A strict-correlation bound on the ground state of two electrons hopping on 6 sites of a body-centred cubic lattice

A finite lattice model has two spin-polarized electrons, at most one per site. With coordinates in units of 1/√3, the sites are A (1,0,0), B (3,0,0), C (0,1,1), D (2,1,1), E (1,0,2), F (1,2,2). The Coulomb pair energy 120/r is rounded to w = 120, 104, 73, 63, 60 at squared distances r² = 1, 4/3, 8/3, 11/3, 4. A neutralizing background, −(1/3)Σ_j w_ij, gives the rounded site energies v = A −174, B −140, C −176, D −195, E −174, F −159. With n_i counting the particles on site i, the Hamiltonian is Ĥ = T + Σ v_i n_i + W, where W is the total repulsion and T hops with amplitude −t = −20 along the bonds AC, AD, BD, CE, CF, DE, DF. E₀ is its lowest eigenvalue.

Bounds are rounded outwards (lower ones down, upper ones up). Gaps come from the printed numbers.

The pair energies are
    B   C   D   E   F
A 104 120 120 104  73
B      63 120  73  60
C         104 120 120
D             120 120
E                 104

Upper bounds. Without hopping, the best configuration (list of occupied sites) is CD, with repulsion 104 and site energy −371, so E₀ ≤ −267. A trial vector from diagonalizing 15 states gives E₀ ≤ −314.33, with ⟨n⟩ = A 0.11, B 0.28, C 0.69, D 0.66, E 0.15, F 0.10 (rounding makes them total 1.99). Gaps are relative to the 47.33 that hopping gains.

Lower bounds. For any potential u, Ĥ = (T + Σ (v_i + u_i) n_i) + (W − Σ u_i n_i). The first part describes free fermions, and is at least the sum of its lowest filled levels, which are rounded down here. The second is classical, and is at least its minimum over the 15 configurations.
1. Take u = 0. The filled levels sum to −230.46 − 188.32 = −418.78. The classical minimum is 60, at BF. So E₀ ≥ −358.78 (gap 94%).
2. Take u = −v, which leaves bare hopping. The filled levels sum to −51.16 − 13.55 = −64.71. The classical minimum is 104 − 371 = −267, at CD. So E₀ ≥ −331.71 (gap 37%).
3. Take the mean field of the trial occupations, Σ_{j≠i} w_ij ⟨n_j⟩, rounded and shifted: u = (85, 22, 0, 20, 75, 73). The filled levels sum to −200.21 − 178.53 = −378.74. The classical minimum is 73 − 158 = −85, at AF. So E₀ ≥ −463.74 (gap 316%).
4. Maximize over u, which is Kohn–Sham theory with the strictly correlated functional, and round: u = (17, 0, 9, 41, 19, 2). The filled levels sum to −209.15 − 167.72 = −376.87. The classical minimum is 73 − 19 = 54, at AF (tied with BC, BE and CD). So E₀ ≥ −322.87 (gap 18%).

Before u is rounded, mixtures of the free ground states and of the classical minima share one density, A 0.16, B 0.23, C 0.70, D 0.62, E 0.14, F 0.16 (uncertified; rounding makes them total 2.01). The determinant of the filled levels is itself a trial state, with energy at most −311.1. The gap of 8.54 has two sources: the trial vector lies 2.28 above step 4's sum of levels and 6.26 above its classical minimum. Eight of the vector's likeliest configurations are
configuration | repulsion W | Σu | W − Σu above its minimum | probability
CD | 104 | 50 | 0 | 0.461
BC | 63 | 9 | 0 | 0.163
DE | 120 | 60 | 6 | 0.079
AD | 120 | 58 | 8 | 0.063
BE | 73 | 19 | 0 | 0.047
DF | 120 | 43 | 23 | 0.045
BF | 60 | 2 | 4 | 0.037
AC | 120 | 26 | 40 | 0.026

Changing the hopping, with u optimized anew and each gap relative to that hopping's gain:
t | E₀ ≥, with u = 0 | E₀ ≥, best u | E₀ ≤ | gap
2 | −313.6 | −270.21 | −268.10 | 192%
8 | −326.7 | −286.48 | −279.98 | 50%
20 | −358.8 | −322.87 | −314.33 | 18%
80 | −543.6 | −513.13 | −504.79 | 3.5%
200 | −929.0 | −900.31 | −892.04 | 1.3%